Order of two Bloch levels at X in a tetragonal lattice with space group P4/mcc

A particle in the infinite continuum has H = −∇² + V, with

V = −0.8 C₁ − 1.5 C₂
C₁ = cos x cos 2z + cos y cos 2z
C₂ = sin 2x sin y cos z − sin x sin 2y cos z

The coordinates are the phases bᵢ·r of the cell's reciprocal basis, so ∇² = ∂x² + ∂y² + 0.25∂z², with energies in units of ħ²b₁²/2m. Reciprocal vectors G = (h, j, l) have integer entries, and |G|² = h² + j² + 0.25l².

At Bloch vector k = (1/2, 0, 0), sector A is even under (x, y, z) → (x, −y, z + π), and odd under (−x, y, z + π) and (−x, −y, −z). Sector B is even under (−x, y, z + π), (x, −y, z + π) and (−x, y, −z + π). Bound their lowest levels, E_A and E_B, and Δ = E_B − E_A.

Bounds are rounded outwards (lower ones down, upper ones up). Percentages and bounds on Δ come from the printed numbers.

Term by term V ≥ −(0.8×2 + 1.5×2) = −4.6, and subdividing the cell proves V ≥ v = −2.41.

Sector A has symmetrized waves of kinetic energy 0.25, 1.25, 1.25, …, of which 17 are needed.

function | kinetic energy t | mean square
f₁ = sin(x/2) | 0.25 | 1/2
f₂ = sin(x/2) cos y | 1.25 | 1/4
f₃ = sin(x/2) cos 2z | 1.25 | 1/4
f₄ = sin(3x/2) | 2.25 | 1/2
f₅ = sin(x/2) cos y cos 2z | 2.25 | 1/8
f₆ = sin(3x/2) cos 2z | 3.25 | 1/4
f₇ = cos(3x/2) sin y cos z | 3.5 | 1/8
f₈ = sin(x/2) cos 4z | 4.25 | 1/4
f₉ = cos(x/2) sin 2y cos z | 4.5 | 1/8
f₁₀ = sin(x/2) cos y cos 4z | 5.25 | 1/8
f₁₁ = cos(3x/2) sin y cos 3z | 5.5 | 1/8
f₁₂ = sin(3x/2) cos 4z | 6.25 | 1/4
f₁₃ = cos(3x/2) sin 2y cos z | 6.5 | 1/8
f₁₄ = cos(x/2) sin 2y cos 3z | 6.5 | 1/8
f₁₅ = cos(5x/2) sin y cos z | 7.5 | 1/8
f₁₆ = cos(3x/2) sin 2y cos 3z | 8.5 | 1/8
f₁₇ = cos(5x/2) sin y cos 3z | 9.5 | 1/8

C₁f₁ = −(1/2) f₃ + f₅ + (1/2) f₆
C₂f₁ = (1/2) f₇ − (1/2) f₉ + (1/2) f₁₃ − (1/2) f₁₅
Vf₁ = 0.4 f₃ − 0.8 f₅ − 0.4 f₆ − 0.75 f₇ + 0.75 f₉ − 0.75 f₁₃ + 0.75 f₁₅
C₁f₃ = −(1/4) f₁ + (1/2) f₂ + (1/4) f₄ − (1/4) f₈ + (1/2) f₁₀ + (1/4) f₁₂
C₂f₃ = (1/4) f₇ − (1/4) f₉ + (1/4) f₁₁ + (1/4) f₁₃ − (1/4) f₁₄ − (1/4) f₁₅ + (1/4) f₁₆ − (1/4) f₁₇
Vf₃ = 0.2 f₁ − 0.4 f₂ − 0.2 f₄ − 0.375 f₇ + 0.2 f₈ + 0.375 f₉ − 0.4 f₁₀ − 0.375 f₁₁ − 0.2 f₁₂ − 0.375 f₁₃ + 0.375 f₁₄ + 0.375 f₁₅ − 0.375 f₁₆ + 0.375 f₁₇

So f₁ has energy θ = 0.25, and squared couplings (after normalization) w₃ = 0.4²/2 = 0.08, w₅ = 0.8²/4 = 0.16, w₆ = 0.4²/2 = 0.08, w₇ = 0.75²/4 = 0.140625, w₉ = 0.75²/4 = 0.140625, w₁₃ = 0.75²/4 = 0.140625 and w₁₅ = 0.75²/4 = 0.140625. Orthogonal to f₁ and f₃, H ≥ t + v ≥ 1.25 − 2.41 = −1.16. So E = −1.24 is a lower bound if the Schur complement of H − E on f₁ and f₃ is nonnegative. Each other function lowers that by at most the product of its couplings over t + v − E, which leaves 1/2 × [[a, b], [b, c]], with
a = 1.49 − 0.16/1.08 − 0.08/2.08 − 0.140625/2.33 − 0.140625/3.33 − 0.140625/5.33 − 0.140625/6.33 ≥ 1.152
c = 1.245 − 0.08/0.08 − 0.04/1.08 − (9/256)/2.33 − 0.02/3.08 − (9/256)/3.33 − 0.04/4.08 − (9/256)/4.33 − 0.02/5.08 − 0.0703125/5.33 − (9/256)/6.33 − (9/256)/7.33 − (9/256)/8.33 ≥ 0.126
|b| = |0.2 − 0.0703125/2.33 − 0.0703125/3.33 − 0.0703125/5.33 − 0.0703125/6.33| ≤ 0.125
As a > 0 and ac ≥ b², E_A ≥ −1.24. From above, f₁ + u f₃ has energy (0.25 + 0.4 u + 0.625 u²)/(1 + 0.5 u²), and u = −0.37 gives E_A ≤ 0.18.

Sector B starts at t = 0.25, 1.25, 1.25, …, of which 17 are needed.

function | t | mean square
g₁ = cos(x/2) | 0.25 | 1/2
g₂ = cos(x/2) cos y | 1.25 | 1/4
g₃ = cos(x/2) cos 2z | 1.25 | 1/4
g₄ = cos(3x/2) | 2.25 | 1/2
g₅ = cos(x/2) cos y cos 2z | 2.25 | 1/8
g₆ = cos(3x/2) cos 2z | 3.25 | 1/4
g₇ = sin(3x/2) sin y cos z | 3.5 | 1/8
g₈ = cos(x/2) cos 4z | 4.25 | 1/4
g₉ = sin(x/2) sin 2y cos z | 4.5 | 1/8
g₁₀ = cos(x/2) cos y cos 4z | 5.25 | 1/8
g₁₁ = sin(3x/2) sin y cos 3z | 5.5 | 1/8
g₁₂ = cos(3x/2) cos 4z | 6.25 | 1/4
g₁₃ = sin(3x/2) sin 2y cos z | 6.5 | 1/8
g₁₄ = sin(x/2) sin 2y cos 3z | 6.5 | 1/8
g₁₅ = sin(5x/2) sin y cos z | 7.5 | 1/8
g₁₆ = sin(3x/2) sin 2y cos 3z | 8.5 | 1/8
g₁₇ = sin(5x/2) sin y cos 3z | 9.5 | 1/8

C₁g₁ = (1/2) g₃ + g₅ + (1/2) g₆
C₂g₁ = (1/2) g₇ − (1/2) g₉ − (1/2) g₁₃ + (1/2) g₁₅
Vg₁ = −0.4 g₃ − 0.8 g₅ − 0.4 g₆ − 0.75 g₇ + 0.75 g₉ + 0.75 g₁₃ − 0.75 g₁₅
C₁g₃ = (1/4) g₁ + (1/2) g₂ + (1/4) g₄ + (1/4) g₈ + (1/2) g₁₀ + (1/4) g₁₂
C₂g₃ = (1/4) g₇ − (1/4) g₉ + (1/4) g₁₁ − (1/4) g₁₃ − (1/4) g₁₄ + (1/4) g₁₅ − (1/4) g₁₆ + (1/4) g₁₇
Vg₃ = −0.2 g₁ − 0.4 g₂ − 0.2 g₄ − 0.375 g₇ − 0.2 g₈ + 0.375 g₉ − 0.4 g₁₀ − 0.375 g₁₁ − 0.2 g₁₂ + 0.375 g₁₃ + 0.375 g₁₄ − 0.375 g₁₅ + 0.375 g₁₆ − 0.375 g₁₇

Here θ = 0.25, and w₃ = 0.4²/2 = 0.08, w₅ = 0.8²/4 = 0.16, w₆ = 0.4²/2 = 0.08, w₇ = 0.75²/4 = 0.140625, w₉ = 0.75²/4 = 0.140625, w₁₃ = 0.75²/4 = 0.140625 and w₁₅ = 0.75²/4 = 0.140625. Keeping g₁ and g₃, with E = −1.24 below 1.25 − 2.41:
a = 1.49 − 0.16/1.08 − 0.08/2.08 − 0.140625/2.33 − 0.140625/3.33 − 0.140625/5.33 − 0.140625/6.33 ≥ 1.152
c = 1.245 − 0.08/0.08 − 0.04/1.08 − (9/256)/2.33 − 0.02/3.08 − (9/256)/3.33 − 0.04/4.08 − (9/256)/4.33 − 0.02/5.08 − 0.0703125/5.33 − (9/256)/6.33 − (9/256)/7.33 − (9/256)/8.33 ≥ 0.126
|b| = |−0.2 − 0.0703125/2.33 − 0.0703125/3.33 − 0.0703125/5.33 − 0.0703125/6.33| ≤ 0.276
As a > 0 and ac ≥ b², E_B ≥ −1.24. From above, g₁ + u g₃ has energy (0.25 − 0.4 u + 0.625 u²)/(1 + 0.5 u²), and u = 0.37 gives E_B ≤ 0.18.

So far −1.42 ≤ Δ ≤ 1.42, which leaves the order open. Now let P project on a sector's n functions of least kinetic energy, listed above or not. Ritz's upper bound ignores the rest. Schur's lower bound keeps the couplings to them, but lowers V to −2.41 among them. Aronszajn's lowers W = V + 2.41 ≥ 0 to WP(PWP)⁻¹PW, and also bounds the second level, which Temple's inequality needs.

sector | n | Ritz (upper) | Schur | Aronszajn | Temple | (upper − best lower)/splitting | time
A | 1 | 0.25 | −1.24 | −1.19 | no bound | 3038% | 4 ms
A | 3 | 0.17 | −0.95 | −0.92 | no bound | 2300% | 4 ms
A | 8 | 0.06 | −0.14 | −0.10 | −0.83 | 338% | 4 ms
A | 20 | 0.007 | −0.037 | −0.034 | −0.310 | 87% | 5 ms
A | 47 | −0.0206 | −0.0222 | −0.0221 | −0.0463 | 3.2% | 9 ms
A | 106 | −0.021803 | −0.021873 | −0.021872 | −0.023933 | 0.15% | 26 ms
A | 234 | −0.02186542 | −0.02186573 | −0.02186573 | −0.02188219 | 0.00065% | 0.1 s
B | 1 | 0.25 | −1.24 | −1.19 | no bound | 3038% | 3 ms
B | 3 | 0.17 | −0.95 | −0.92 | no bound | 2300% | 4 ms
B | 8 | 0.06 | −0.21 | −0.17 | −1.12 | 485% | 3 ms
B | 20 | −0.017 | −0.094 | −0.088 | −0.518 | 150% | 4 ms
B | 47 | −0.0671 | −0.0698 | −0.0697 | −0.1040 | 5.5% | 8 ms
B | 106 | −0.06913 | −0.06928 | −0.06928 | −0.07277 | 0.32% | 24 ms
B | 234 | −0.06926055 | −0.06926106 | −0.06926105 | −0.06928326 | 0.0011% | 0.1 s

Hence −0.04739563 ≤ Δ ≤ −0.04739482, and B is lower. Among all the levels at this k (uncertified), E_A is band 2 and E_B is band 1.

First-order perturbation theory gives Δ = 0, missing the splitting. Second order gives 0.25 − 0.08/1 − 0.16/2 − 0.08/3 − 0.140625/3.25 − 0.140625/4.25 − 0.140625/6.25 − 0.140625/7.25 ≈ −0.055 for A, which is provably too low, by about 70% of |Δ|. For B it gives 0.25 − 0.08/1 − 0.16/2 − 0.08/3 − 0.140625/3.25 − 0.140625/4.25 − 0.140625/6.25 − 0.140625/7.25 ≈ −0.055, which is provably too high, by about 30% of |Δ|.

Against E_A ≈ −0.0219, at n = 8 the Ritz value, 0.0580, is 0.0799 too high and the Schur bound, −0.1361, is 0.1142 too low. The omitted part of the state has mean kinetic energy 4.6 and mean potential −0.2 (uncertified), where the bound assumes −2.41. Giving every omitted function the least of their kinetic energies, 3.5, makes the Schur bound −0.3289, which multiplies its error by 2.7. Using the floor −4.6 instead makes the Schur bound −1.3048, which multiplies its error by 11.